Energy bounds for the spin-½ Heisenberg–XX chain with bronze-mean bonds

An infinite chain has spins Sₙ of length ½ (ħ = 1). A bond of type A adds Sₙ·Sₙ₊₁ to H, and one of type B adds 0.25 (SˣₙSˣₙ₊₁ + SʸₙSʸₙ₊₁). The letters are those of the infinite word that A → AAAB, B → A generates. Bound the ground-state energy per site, e.

Bounds are rounded outwards (lower ones down, upper ones up). Gaps come from the printed bounds.

The word begins AAABAAABAAABAAAABAAABAAA. The letter counts transform by [[3, 1], [1, 0]], with leading eigenvalue (3 + √13)/2, so A and B have frequencies (1 + √13)/6 and (5 − √13)/6. Counting longer words in the substituted ones gives theirs likewise. Share each term equally among the windows of three spins that hold it. H is the sum of the windows' operators, so e is at least the mean of their lowest levels.

bonds | frequency | operator | lowest level
AA | (−2 + √13)/3 | 0.5 S₁·S₂ + 0.5 S₂·S₃ | −0.5
AB | (5 − √13)/6 | 0.5 S₁·S₂ + 0.125 (Sˣ₂Sˣ₃ + Sʸ₂Sʸ₃) | −0.3789
BA | (5 − √13)/6 | 0.125 (Sˣ₁Sˣ₂ + Sʸ₁Sʸ₂) + 0.5 S₂·S₃ | −0.3789

So e ≥ −0.4438.

On four spins equal shares give −0.4483. Shares may depend on the word, if they still add up along the chain. These optimized and rounded ones do better:

bonds | frequency | operator | lowest level
AAA | (−3 + √13)/2 | 0.3 S₁·S₂ + 0.4 S₂·S₃ + 0.3 S₃·S₄ | −(5 + 2√7)/20 ≈ −0.5146
AAB | (5 − √13)/6 | 0.3 S₁·S₂ + 0.7 S₂·S₃ + 0.15 (Sˣ₃Sˣ₄ + Sʸ₃Sʸ₄) | −0.5798
ABA | (5 − √13)/6 | 0 | 0
BAA | (5 − √13)/6 | 0.1 (Sˣ₁Sˣ₂ + Sʸ₁Sʸ₂) + 0.7 S₂·S₃ + 0.3 S₃·S₄ | −0.5702

So e ≥ −0.4231.

On five spins equal shares give −0.4269. These optimized and rounded ones do better:

bonds | frequency | operator | lowest level
AAAA | (−7 + 2√13)/3 | 0.2 S₁·S₂ + 0.3 S₂·S₃ + 0.3 S₃·S₄ + 0.2 S₄·S₅ | −0.4692
AAAB | (5 − √13)/6 | 0.2 S₁·S₂ + 0.5 S₂·S₃ + 0.8 S₃·S₄ + 0.15 (Sˣ₄Sˣ₅ + Sʸ₄Sʸ₅) | −0.8138
AABA | (5 − √13)/6 | 0 | 0
ABAA | (5 − √13)/6 | 0 | 0
BAAA | (5 − √13)/6 | 0.1 (Sˣ₁Sˣ₂ + Sʸ₁Sʸ₂) + 0.8 S₂·S₃ + 0.5 S₃·S₄ + 0.2 S₄·S₅ | −0.8106

So e ≥ −0.4106.

From above, cut the chain into blocks in symmetrized ground states, so that cut bonds average to zero. For example, open blocks have ground energies −0.750 for A, −0.125 for B, −1.616 for AAA, −1.089 for AAB and −1.504 for ABA. Optimized cuts give e ≤ −0.348 for blocks of up to 2 spins, −0.384 for 4, −0.3975 for 6, −0.3978 for 8, −0.3981 for 10, −0.3981 for 12 and −0.3983 for 14. With up to six, the main blocks are AAA (65% of the spins) and AAAA (35%). After 6 substitutions A and B become blocks of 1549 and 469 spins that tile the chain with the frequencies of A and B. On them, matrix-product states of bond dimension 16 have energies of at most −617.35 and −187.00, so the mean energy over the mean length gives e ≤ −0.3985.

In the optimized lower bounds below, each window may pass to the next any operator on their common spins, which can beat the shares printed above. A gap is the distance to −0.3985, as a fraction of |e| ≈ 0.3985.

spins | words | equal shares | gap | optimized | gap | time
3 | 3 | −0.4438 | 11% | −0.4438 | 11% | 0.1 s
4 | 4 | −0.4483 | 12% | −0.423 | 6.1% | 0.3 s
5 | 5 | −0.4269 | 7.1% | −0.4103 | 3.0% | 0.5 s
6 | 6 | −0.426 | 6.9% | −0.4035 | 1.3% | 1 s
7 | 7 | −0.419 | 5.1% | −0.4015 | 0.75% | 8 s

Hence −0.4015 ≤ e ≤ −0.3985. The lower bound comes from the optimized windows of seven spins in this table, by a separate certificate that is not printed.